A particle in a floor plan of 13 rectangles

· · A B C
· D E F ·
G H I J K
L M · · ·

The columns are 4, 1, 3, 3 and 2 wide, and the rows, from the top, 1, 2, 1 and 1 high. Bound the lowest eigenvalue λ of the continuum −∇² in the lettered region, with ψ = 0 on its walls. Which shared edges matter most to the lower bound?

Bounds are rounded outwards (lower ones down, upper ones up). Gaps and losses come from the printed bounds.

Enlarging the region lowers λ, so the enclosing 13×5 box gives λ ≥ π²(1/169 + 1/25) ≥ 0.4531. Rounding it into a disc of the same area 40 also lowers it (Faber–Krahn), so λ ≥ 2.4048²π/40 ≥ 0.4542. Along a wall-to-wall chord of length ℓ, the kinetic energy is at least π²/ℓ² per unit probability. Summed over the axis-parallel chords through a point, 1/ℓ² is 1/169 + 1/16 = 185/2704 in H, I and J; 1/64 + 1/16 = 5/64 in A and B; 1/49 + 1/16 = 65/784 in D, E and F; 1/25 + 1/16 = 41/400 in M; 1/169 + 1/4 = 173/676 in G; 1/25 + 1/4 = 29/100 in L; and no less in C and K. So λ ≥ 185π²/2704 ≥ 0.6752.

The inscribed 6×4 rectangle ABEFIJ gives λ ≤ 13π²/144 ≤ 0.8911. A better trial state mixes the normalized ground states of two rectangles, each extended by zero: u₁ on ABEFIJ (6×4, level 0.8911) and u₂ on DEFHIJ (7×3, level 1.299). Where they overlap, (∫uᵢuⱼ, ∫∇uᵢ·∇uⱼ) is (0.858, 0.703) for u₁u₂. These are rounded to the safe side, and ψ = 20u₁ + 3u₂ has ∫ψ² ≥ 511.96 and ∫|∇ψ|² ≤ 452.491, so λ ≤ 0.8839.

Hersch's method gives each shared edge its own number p, and adds p∫ψ² over that edge to the energy on one side and −p∫ψ² on the other, which changes nothing in total. Each rectangle then separates into intervals with these Robin coefficients at their ends (∞ at walls), and λ is at least the lowest rectangle's level. The table gives each interval's two coefficients and its ground state, with rounded constants and coordinates measured within the rectangle, and adds up the exact levels, each rounded down.

rectangle | x ends: ground state | y ends: ground state | level ≥
A | (∞, 0.17): sin(0.614x) | (−0.84, ∞): sin(0.682(1−y)) | 0.376 + 0.464 = 0.840
B | (−0.17, 3): sin(0.328(3−x) + 0.11) | (−0.75, ∞): sin(0.845(1−y)) | 0.107 + 0.713 = 0.820
C | (−3, ∞): sinh(3.00(2−x)) | (∞, ∞): sin(πy) | −9.000 + 9.869 = 0.869
D | (∞, −1.03): sinh(0.301x) | (0.36, ∞): sin(0.964(2−y)) | −0.091 + 0.929 = 0.838
E | (1.03, 0.07): sin(0.441x + 0.40) | (0.76, 0.84): cos(0.791y − 0.77) | 0.194 + 0.625 = 0.819
F | (−0.07, ∞): sin(0.475(3−x)) | (0.77, 0.75): cos(0.775y − 0.78) | 0.225 + 0.601 = 0.826
G | (∞, −1.58): sinh(1.58x) | (0.48, ∞): sin(1.83(1−y)) | −2.497 + 3.340 = 0.843
H | (1.58, −0.46): sin(0.534x + 0.33) | (1.83, −0.36): sin(0.733y + 0.38) | 0.284 + 0.537 = 0.821
I | (0.46, 0.08): cos(0.369x − 0.89) | (∞, −0.76): sin(0.828y) | 0.136 + 0.686 = 0.822
J | (−0.08, 3): sin(0.414(3−x) + 0.14) | (∞, −0.77): sin(0.812y) | 0.171 + 0.659 = 0.830
K | (−3, ∞): sinh(3.00(2−x)) | (∞, ∞): sin(πy) | −9.000 + 9.869 = 0.869
L | (∞, −0.76): sinh(0.756x) | (∞, −0.48): sin(1.19y) | −0.573 + 1.407 = 0.834
M | (0.76, ∞): sin(1.94(1−x)) | (∞, −1.83): sinh(1.72y) | 3.777 − 2.943 = 0.834

Hence λ ≥ 0.819, set by E. Subdividing tightens this. Each row below uses the optimal p on its grid for the lower bound, and Rayleigh–Ritz with piecewise biquadratic functions for the upper one. Graded parts grow as 1:3:5:… from both ends.

parts per side | numbers p | functions | lower | upper | gap/upper | time
1 | 16 | 33 | 0.823 | 0.844 | 2.5% | 9 ms
2 equal | 84 | 169 | 0.8301 | 0.8402 | 1.2% | 30 ms
4 equal | 376 | 753 | 0.8340 | 0.8391 | 0.61% | 60 ms
8 equal | 1584 | 3169 | 0.8362 | 0.8386 | 0.29% | 0.2 s
8 graded | 1584 | 3169 | 0.8373 | 0.8384 | 0.13% | 0.3 s
16 graded | 6496 | 12993 | 0.83799 | 0.83830 | 0.037% | 0.8 s

The certificate's 0.819 closes 88% of the gap between the chords' 0.6752 and the upper bound 0.83830.

The undivided rectangles give 0.8238 with optimal p. Here one edge at a time is held at p = 0, a plain Neumann cut, and the others are re-optimized.

edge | size of its best p | λ ≥ | loss
A–E | 0.85 | 0.5986 | 0.2252
E–I | 0.76 | 0.6155 | 0.2083
F–J | 0.77 | 0.6797 | 0.1441
B–F | 0.75 | 0.6841 | 0.1397
D–E | 1.04 | 0.7265 | 0.0973
E–F | 0.08 | 0.8143 | 0.0095
H–M | 1.83 | 0.8166 | 0.0072
J–K | 3.01 | 0.8166 | 0.0072
B–C | 3.01 | 0.8174 | 0.0064
G–H | 1.59 | 0.8184 | 0.0054
H–I | 0.46 | 0.8202 | 0.0036
D–H | 0.37 | 0.8219 | 0.0019
A–B | 0.17 | 0.8225 | 0.0013
L–M | 0.76 | 0.8235 | 0.0003

No other edge costs more than the last row. The largest p, 3.01 at B–C (tied with one other), isn't the most needed: its two rectangles hold 3.7% of the best trial state, and those of A–E hold 53%.